One proton and nine neutrons in the 0g9/2 shell with an attraction in J = 2 pairs alone: bounds on the lowest T = 4 level

One proton and nine neutrons occupy one j = 9/2 orbit, a finite basis of 20 states. In MeV,
H = −n₂,
where n_J counts the pairs of angular momentum J = 0, …, 9 (isospin 1 for even J, 0 for odd). The lowest level thus has as many J = 2 pairs as its quantum numbers permit. Bound E, the lowest of the nine levels with isospin T = 4 and any total spin I.

Bounds are rounded outwards (lower ones down, upper ones up), and the certificate's collected terms down. Gaps and percentages come from the printed numbers.

⟨H⟩ depends only on the mean n_J ≥ 0, so minimizing it under any conditions that every state obeys bounds E from below. There are 10·9/2 = 45 pairs, so E ≥ 45·(−1) = −45. Written as a sum over pairs, T² fixes Y = n₀ + n₂ + n₄ + n₆ + n₈ at T(T + 1)/2 + 3·10·8/8 = 40. These sum rules give −40.00, at n₁ = 5 and n₂ = 40.

The square of the rank-k multipole operator (k = 1, …, 9) can't be negative. Recoupled into pairs, it is G_k = 10 + 2 Σ R_k(J) n_J ≥ 0, with R_k(J) = −10(−1)^J{9/2 9/2 J; 9/2 9/2 k} (a 6j symbol). The isovector one (k ≥ 1) is G′_k = 30 + 2 (Σ_(J even) − 3 Σ_(J odd)) R_k(J) n_J ≥ 0. The SO(5) quasi-spin Casimir gives n₀ = [(10 − v)(16 − v)/4 + t(t + 1) − 20]/10 at seniority v and reduced isospin t. State counting allows (v, t) = (2, 1) and (2, 0), with n₀ = 1 and 4/5, so 4/5 ≤ n₀ ≤ 1.

Of these 20 inequalities the minimum violates nine. Each step imposes the violated one that raises the bound most. Only the closest runners-up are named, and bounds come from the unrounded minima.
1. G₉ = 10 − (92378 n₀ − 75582 n₁ + 50388 n₂ − 27132 n₃ + 11628 n₄ − 3876 n₅ + 969 n₆ − 171 n₇ + 19 n₈ − n₉)/46189 is −25.5 there. Imposing G₉ ≥ 0 gives E ≥ −16.66, at n₁ = 5, n₂ ≈ 16.66 and n₈ ≈ 23.34. In its place, G₁ (which was −70) would give −20.46, G′₉ (which was −38) would give −27.50 and G₃ (which was −25) would give −31.13.
2. G′₉ = 30 − (92378 n₀ + 226746 n₁ + 50388 n₂ + 81396 n₃ + 11628 n₄ + 11628 n₅ + 969 n₆ + 513 n₇ + 19 n₈ + 3 n₉)/46189 is −12.7 there. Imposing G′₉ ≥ 0 gives E ≥ −13.75, at n₁ = 59/30, n₂ ≈ 13.74, n₃ = 91/30 and n₈ ≈ 26.26. In its place, G₆ (which was −8.7) would give −14.87, G₁ (which was −7.7) would give −15.14 and n₀ ≥ 4/5 would give −15.20.
3. Imposing n₀ ≥ 4/5 gives E ≥ −12.28, at n₀ = 4/5, n₁ = 59/30, n₂ ≈ 12.27, n₃ = 91/30 and n₈ ≈ 26.93. In its place, G₆ (which was −8.4) would give −12.54.
4. G₆ = 10 + (858 n₀ + 130 n₁ − 416 n₂ − 160 n₃ + 328 n₄ + 104 n₅ − 365 n₆ + 247 n₇ − 75 n₈ + 9 n₉)/429 is −5.54 there. Imposing G₆ ≥ 0 gives E ≥ −11.67, at n₀ = 4/5, n₁ ≈ 3.051, n₂ ≈ 11.665, n₄ ≈ 2.639, n₇ ≈ 1.949 and n₈ ≈ 24.896. In its place, G₃ (which was −29) would give −11.87.
5. G₃ = 10 − (6006 n₀ + 4550 n₁ + 2093 n₂ − 555 n₃ − 2429 n₄ − 2709 n₅ − 1120 n₆ + 1568 n₇ + 2940 n₈ − 1764 n₉)/3003 is −27.6 there. Imposing G₃ ≥ 0 gives E ≥ −9.99, at n₀ = 4/5, n₁ ≈ 2.95, n₂ ≈ 9.99, n₄ ≈ 9.10, n₅ ≈ 2.05, n₆ ≈ 9.99 and n₈ ≈ 10.12. In its place, G₄ (which was −7.1) would give −10.94.
6. G₁ = 10 − (198 n₀ + 190 n₁ + 174 n₂ + 150 n₃ + 118 n₄ + 78 n₅ + 30 n₆ − 26 n₇ − 90 n₈ − 162 n₉)/99 is −21.1 there. Imposing G₁ ≥ 0 gives E ≥ −7.41, at n₀ = 4/5, n₁ ≈ 1.14, n₂ ≈ 7.40, n₄ ≈ 7.85, n₆ ≈ 9.85, n₈ ≈ 14.10 and n₉ ≈ 3.86. In its place, G₈ (which was −3.4) would give −9.46.
7. G₈ = 10 + (4862 n₀ − 2210 n₁ − 884 n₂ + 2380 n₃ − 2108 n₄ + 1156 n₅ − 425 n₆ + 103 n₇ − 15 n₈ + n₉)/2431 is −0.74 there. Imposing G₈ ≥ 0 gives E ≥ −7.29, at n₀ = 4/5, n₁ ≈ 0.897, n₂ ≈ 7.29, n₃ ≈ 0.454, n₄ ≈ 7.85, n₆ ≈ 9.63, n₈ ≈ 14.43 and n₉ ≈ 3.65.
Now all 20 hold, and G′₉ is no longer tight. For a certificate, subtract the conditions with rounded multipliers, collect terms, and give all 45 pairs the lowest coefficient:
H ≥ H − 0.54724 G₉ − 0.9659 (n₀ − 4/5) − 0.15025 G₆ − 0.19839 G₃ − 0.10644 G₁ − 0.15642 G₈ − 0.41887 (Y − 40)
≥ 5.9401 − 0.2940 n₀ − 0.2940 n₁ − 0.2940 n₂ − 0.2940 n₃ − 0.2940 n₄ − 0.2519 n₅ − 0.2940 n₆ − 0.0196 n₇ − 0.2940 n₈ − 0.2940 n₉
≥ 5.9401 − 45·0.2940 ≥ −7.29.
Leaving out one group at a time, the linear program falls to −15.67 without the odd-rank G_k, to −9.03 without the even-rank G_k and to −7.50 without seniority, and can spare the G′_k.

Trial states in this sector bound E from above. The best T = 4 vector in 10 determinants (20 ms), with n_J ≈ 1.00, 0.04, 4.83, 0.46, 8.11, 1.42, 11.07, 2.23, 14.99, 0.86, gives E ≤ −4.82. The best vector's excess of 2.47 MeV over −7.29 comes from the certificate's terms (multiplier times value in the unrounded state), led by 0.2744·2.23 for n₇ (25%), 0.54724·0.909 for G₉ (20%), 0.15025·2.97 for G₆ (18%), 0.15642·2.36 for G₈ (15%) and 0.19839·1.30 for G₃ (10%).

For O of the form a†a†a† (T1) or a†a†a (T2), the three-body terms of O†O + OO† ≥ 0 cancel, which leaves 49 matrix conditions on the n_J, of size ≤ 10. Step 7 violates 23, above all T2 at rank 11/2 and isospin 1/2. That one implies 3 n₀ + 52 n₁ − 26 n₂ + 110 n₃ − 18 n₄ + 84 n₅ − n₆ + 28 n₇ + 19 n₈ − 59 n₉ ≥ 0, where step 7 has −183, and this cut alone gives −7.03. With all 49, a minimum (uncertified) has n_J ≈ 0.80, 0.47, 6.08, 0.57, 7.78, 0.96, 10.44, 0.80, 14.90, 2.19.
conditions | E ≥ | gap | time
sum rules | −40.00 | 3518% | <1 ms
linear program | −7.29 | 247% | 2 ms
+ T1 | −6.83 | 201% | 20 ms
+ T2 | −6.08 | 126% | 70 ms
Gaps to the upper bound are shares of the 1 MeV spread of the pair energies. So −6.08 ≤ E ≤ −4.82 MeV, with the lower bound from the T2 row, whose own certificate isn't printed.

Adding ⟨H⟩ ≤ −4.82 and extremizing each n_J encloses its mean in the true lowest state.
J | linear program | + T1, T2
0 | 0.80 to 1.00 | 0.80 to 1.00
1 | 0.00 to 2.07 | 0.01 to 1.10
2 | 4.82 to 7.29 | 4.82 to 6.08
3 | 0.00 to 2.74 | 0.12 to 1.75
4 | 5.83 to 10.88 | 6.98 to 9.32
5 | 0.00 to 3.56 | 0.21 to 2.34
6 | 8.33 to 15.22 | 10.08 to 13.36
7 | 0.00 to 4.52 | 0.38 to 2.91
8 | 10.75 to 17.70 | 13.33 to 16.06
9 | 0.01 to 5.00 | 0.43 to 2.57